Bosons at fillings 2/3, 3/2 and 6 of the lowest Landau level, between two metal gates and a contact force

Spinless bosons on the infinite plane are confined to the lowest Landau level, with ν particles per flux quantum. Lengths are in magnetic lengths. Metal planes lie at distance 0.6 on both sides. The pair potential is v(r) = 0.5 Σⱼ (−1)ʲ/√(r² + 1.44j²), summed over all integers j, with transform v̂(k) = 0.5 × 2π tanh(0.6k)/k. A contact force adds the pseudopotential V₀ = 1. We bound ε, the least interaction energy per particle less the uniform mean field, in this projected model.

Bounds are rounded outwards: lower ones and their terms down, and upper ones (the trial states' energies) up. Gaps and percentages come from the printed numbers.

The guiding centres Rⱼ have a structure factor s = ⟨|Σⱼ exp(ik·Rⱼ)|²⟩/N ≥ 0, averaged over angles and without the mean density's peak. Write x = k² and [f] = ∫s f exp(−x/2) dx. A particle has on average aₘ = 2ν − 2(−1)ᵐ + [Lₘ] ≥ 0 partners of relative angular momentum m, with Laguerre's Lₘ(x). The statistics make aₘ = 0 for odd m. With U = 1 + v̂/(4π), ε = ε₀ + [U]/2, where ε₀ = −½∫U exp(−x/2) dx = −1.126, rounded down. Since s ≥ 0, any W ≤ U has [W] ≤ [U]. A certificate is a W whose moment the constraints bound from below. Interval arithmetic proves each inequality for all x > 0.

ν = 2/3.
W = 1.12L₀ + 0.01L₁ = 1.13 − 0.01x ≤ U

x | 0.5 | 1 | 2 | 4 | 6 | 10 | 15
U | 1.142 | 1.134 | 1.122 | 1.104 | 1.092 | 1.076 | 1.063
W | 1.125 | 1.120 | 1.110 | 1.090 | 1.070 | 1.030 | 0.980

So [W] = 2.22 − 2.26ν + 1.12a₀, and ε ≥ −1.126 + 0.356 = −0.770.

ν = 3/2.
W = −0.195L₁ + 0.025L₃ = −0.17 + 0.12x + 0.075x²/2 − 0.025x³/6 ≤ U

x | 0.5 | 1 | 2 | 4 | 7.4 | 10 | 15
U | 1.142 | 1.134 | 1.122 | 1.104 | 1.085 | 1.076 | 1.063
W | −0.101 | −0.017 | 0.187 | 0.643 | 1.083 | 0.613 | −3.995

So [W] = 0.34 + 0.34ν, and ε ≥ −1.126 + 0.425 = −0.701.

ν = 6. Use the same certificate.

So [W] = 0.34 + 0.34ν, and ε ≥ −1.126 + 1.190 = 0.064.

From above, a condensate with one vortex in each cell of area 2π has ε = νΣU(G²) exp(−G²/2), over nonzero reciprocal vectors. The triangular lattice's first shells, of six each, have G² = 4π/√3 times 1, 3 and 4, where U = 1.086, 1.053 and 1.046. The table sums all shells, unrounded. Laughlin's 1/p state has aₘ = 0 for m < p, so its energy is at most the largest that the constraints then allow.

State | ν = 2/3 | ν = 3/2 | ν = 6
triangular vortex lattice | 0.12 | 0.26 | 1.04
square vortex lattice | 0.14 | 0.30 | 1.18
domains of Laughlin's 1/2 and a vortex lattice | −0.10 (lattice at ν = 1) | 0.44 (lattice at ν = 7/4) | –

Optimized lower bounds follow, first from the pair constraints up to a given m, and last with one group of them left out.

Constraints | ν = 2/3 | ν = 3/2 | ν = 6 | Time
s ≥ 0 alone | −1.13 | −1.13 | −1.13 | –
m ≤ 1 | −0.77 | −1.13 | −1.13 | 0.02 s
m ≤ 3 | −0.77 | −0.71 | 0.06 | 0.03 s
m ≤ 5 | −0.77 | −0.66 | 0.11 | 0.04 s
m ≤ 7 | −0.77 | −0.66 | 0.11 | 0.04 s
m ≤ 11 | −0.77 | −0.66 | 0.12 | 0.07 s
m ≤ 15 | −0.77 | −0.66 | 0.12 | 0.1 s
m ≤ 19 | −0.77 | −0.66 | 0.12 | 0.1 s
m ≤ 19 without the statistics' zeros | −0.77 | −1.13 | −1.13 | –
m ≤ 19 without aₘ ≥ 0 | −0.84 | −0.70 | 0.08 | –

With gaps relative to |ε₀|:
At ν = 2/3, −0.77 ≤ ε ≤ −0.10 (60%).
At ν = 3/2, −0.66 ≤ ε ≤ 0.26 (82%).
At ν = 6, 0.12 ≤ ε ≤ 1.04 (82%).

The first amplitudes at the relaxations' optima are uncertified, and 0 means under 0.0005.

m | 0 | 2 | 4 | 6
pseudopotential Vₘ | 1.14 | 0.00204 | 0.000134 | 0.0000148
ν = 2/3: aₘ with pair constraints | 0 | 4.84 | 1.55 | 0
ν = 3/2: aₘ with pair constraints | 1.87 | 10.47 | 0 | 8.32
in the best trial state | 3.48 | 9.20 | 0 | 12.86
ν = 6: aₘ with pair constraints | 12.30 | 38.12 | 0 | 46.07
in the best trial state | 13.92 | 36.79 | 0 | 51.43